Bose–Hubbard model on the cross-linked ladder at fixed chemical potential: moment bootstrap

Each site of the infinite cross-linked ladder (two legs, with both diagonals in every square) holds any number of bosons, n = b†b. A site has 2 leg bonds, 1 rung bond and 2 diagonal bonds.
H = −Σ_leg (b_i†b_j + h.c.) − 3 Σ_rung (b_i†b_j + h.c.) − ¼ Σ_diagonal (b_i†b_j + h.c.) + 15 Σ n_i(n_i − 1) − 15 Σ n_i.
Bound e, the lowest energy per site over all particle numbers.

Bounds and proved ranges are rounded outwards (lower ends down, upper ends up). Gaps come from the rounded bounds.

For a first lower bound, dropping (b_i − b_j)†(b_i − b_j) ≥ 0 from every bond leaves 15n(n − 1) − (41/2)n on each site. For n = 0, 1, 2, … this convex function starts 0, −41/2, −11, 57/2, so e ≥ −41/2.

Trial states give the upper bounds −15.0412 from a mean-field product with ⟨n⟩ = 1.02 and |⟨b⟩| = 0.40; −15.6941 from a product of clusters of 4 sites; −15.4308, −15.8005, −15.8160 and −15.8163 from matrix-product states of bond dimension 2, 4, 8 and 12.

The bootstrap works with the moments of a large periodic lattice's ground state, which stays a ground state when averaged over the space group, complex conjugation and the global phase. Let 1 be a neighbour of site 0 across a leg bond, 2 be a neighbour across a rung bond and 3 be a neighbour across a diagonal bond, and average over the choices. Then
e = −15⟨n⟩ + 15⟨b†²b²⟩ − 2⟨b₀†b₁⟩ − 3⟨b₀†b₂⟩ − ½⟨b₀†b₃⟩.
Minimizing this under constraints that the ground state obeys gives a lower bound. For any operators O, the matrix ⟨O†O′⟩ is positive (positivity), and ⟨[H, O]⟩ = 0 (stationarity). As no O can lower the energy, the matrix G(O, O′) = ½⟨O†[H, O′] + O′†[H, O]⟩ is positive too (stability). For example,
G(b, b) = 15⟨n⟩ − 30⟨b†²b²⟩ + 2⟨b₀†b₁⟩ + 3⟨b₀†b₂⟩ + ½⟨b₀†b₃⟩
G(b†, b†) = −15 + 45⟨n⟩ + 30⟨b†²b²⟩ − 2⟨b₀†b₁⟩ − 3⟨b₀†b₂⟩ − ½⟨b₀†b₃⟩
G(n, n) = 2⟨b₀†b₁⟩ + 3⟨b₀†b₂⟩ + ½⟨b₀†b₃⟩
G(b², b²) = −60⟨b†³b³⟩ + 4⟨b₀†²b₀b₁⟩ + 6⟨b₀†²b₀b₂⟩ + ⟨b₀†²b₀b₃⟩
G(b†b², b†b²) = −15⟨b†²b²⟩ − 75⟨b†³b³⟩ − 30⟨b†⁴b⁴⟩ + 4⟨b₀†²b₀b₁⟩ + 6⟨b₀†²b₀b₂⟩ + ⟨b₀†²b₀b₃⟩ + 2⟨b₀†³b₀²b₁⟩ + 3⟨b₀†³b₀²b₂⟩ + ½⟨b₀†³b₀²b₃⟩
G(b†², b†²) = 360⟨n⟩ + 360⟨b†²b²⟩ + 60⟨b†³b³⟩ − 8⟨b₀†b₁⟩ − 12⟨b₀†b₂⟩ − 2⟨b₀†b₃⟩ − 4⟨b₀†²b₀b₁⟩ − 6⟨b₀†²b₀b₂⟩ − ⟨b₀†²b₀b₃⟩
G(b, b†b²) = −15⟨b†²b²⟩ − 30⟨b†³b³⟩ + 2⟨b₀†²b₀b₁⟩ + 3⟨b₀†²b₀b₂⟩ + ½⟨b₀†²b₀b₃⟩

The first rung is positivity for the operators 1, b₀², b₀³, and b, b† and n on site 0 and its 5 neighbours. Later rungs add stationarity and stability, which grow with the moments in use, and these groups of operators with their adjoints (not counting any that the first rung has):
hops (10 operators): b_i†b_j, n_j on bonds at site 0
far (48 operators): b within seven steps
cubics (52 operators): b_i, n_i b_i, n_i b_j, b_i†b_j² on the hops' bonds
pairs (21 operators): b_i², b_i b_j there
quartics (31 operators): b_i†²b_i², b_i†²b_i b_j, n_i n_j there
integers: ⟨O†(n₀ − m)(n₀ − m − 1)O′⟩ is positive, for m = 0…3 and O of degree 2 or less
Each dual certificate is checked in interval arithmetic. Its residual is controlled by a priori bounds ⟨b†ᵏbᵏ⟩ ≤ 1.7, 1.2, 0.34, 0.18, … for k = 1, 2, …, which follow from G(bᵏ, bᵏ) ≥ 0.

Each row keeps the earlier constraints. Where there was a choice, the first column shows the gap that each candidate would leave, and the best was taken. Gaps to −15.8163 are relative to the size of the best trial state's hopping energy, which is 1.72.
gap if added | added | moments | largest matrix | e ≥ | gap | seconds (other candidates excluded)
– | first rung | 13 | 7 | −21.0042 | 302% | 0.02
– | stationarity and stability | 20 | 7 | −21.0042 | 302% | 0.03
hops 22%, far 302%, cubics 34%, pairs 302%, quartics 173%, integers 272% | hops | 124 | 17 | −16.1903 | 22% | 0.07
far 22%, cubics 16%, pairs 19%, quartics 5.9%, integers 22% | quartics | 344 | 48 | −15.9175 | 5.9% | 0.2
far 5.9%, cubics 4.6%, pairs 5.8%, integers 5.2% | cubics | 764 | 48 | −15.8957 | 4.6% | 2
far 2.4%, pairs 4.6%, integers 4.2% | far | 1522 | 56 | −15.8571 | 2.4% | 8
pairs 2.4%, integers 1.8% | integers | 1522 | 56 | −15.8480 | 1.8% | 10
– | pairs | 1522 | 56 | −15.8466 | 1.8% | 10
The last rung has 225 stationarity equations. Its gap is 21% without stability, 5.3% without quartics, 4.9% without cubics, 4.1% without hops, 3.9% without far, 2.4% without integers, 2.0% without stationarity and still 1.8% without pairs.

Some optimal moments of the first and last rungs follow. They are uncertified, and quantities at an optimum use their unrounded values. Extremizing a moment on the last rung, with the energy held below the best trial state's, proves a range for it. A dash marks a first-rung moment that isn't in e, or a range that wasn't calculated.
moment | first rung | last rung | proved range
⟨n⟩ | 1.183 | 1.004 | 0.994 to 1.020
⟨b†²b²⟩ | 0.217 | 0.071 | 0.055 to 0.101
⟨b₀†b₁⟩ | 1.18 | 0.24 | 0.17 to 0.30
⟨b₀†b₂⟩ | 1.183 | 0.424 | –
⟨b₀†b₃⟩ | 1.183 | 0.201 | –
⟨n₀n₁⟩ | – | 1.000 | –
⟨b†³b³⟩ | – | 0.001 | –
At the last optimum, G(b, b†b²)² ≤ G(b, b) G(b†b², b†b²) reads 0.0886² ≤ 14.8 × 0.894. The bounds leave open whether the density is exactly 1. In all, −15.8466 ≤ e ≤ −15.8163. Fitted to the last rung's moments, the operator A ≈ b₀ + 2.24n₀b₀ + 0.013 Σ_leg b_j − 0.77 Σ_rung b_j + 0.21 Σ_diagonal b_j − 0.083n₀ Σ_leg b_j − 0.059n₀ Σ_rung b_j + 0.014n₀ Σ_diagonal b_j + 0.31 Σ_leg n_j b_j − 4.68 Σ_rung n_j b_j + 0.32 Σ_diagonal n_j b_j has ⟨A†A⟩ = 0.0042 before rounding, against 1.0 for its first term alone, so its square is a nearly tight constraint.

With stationarity, stability, hops, quartics and cubics added, at other chemical potentials:
coefficient of Σ n | e ≥ | trial state's e | ⟨n⟩
0 | −2.11 | −1.96 | 0.46 to 0.74
−15/2 | −8.48 | −8.31 | 0.90 to 1.01
−45/2 | −24.18 | −23.82 | 1.09 to 1.45
−30 | −35.18 | −34.52 | 1.40 to 1.83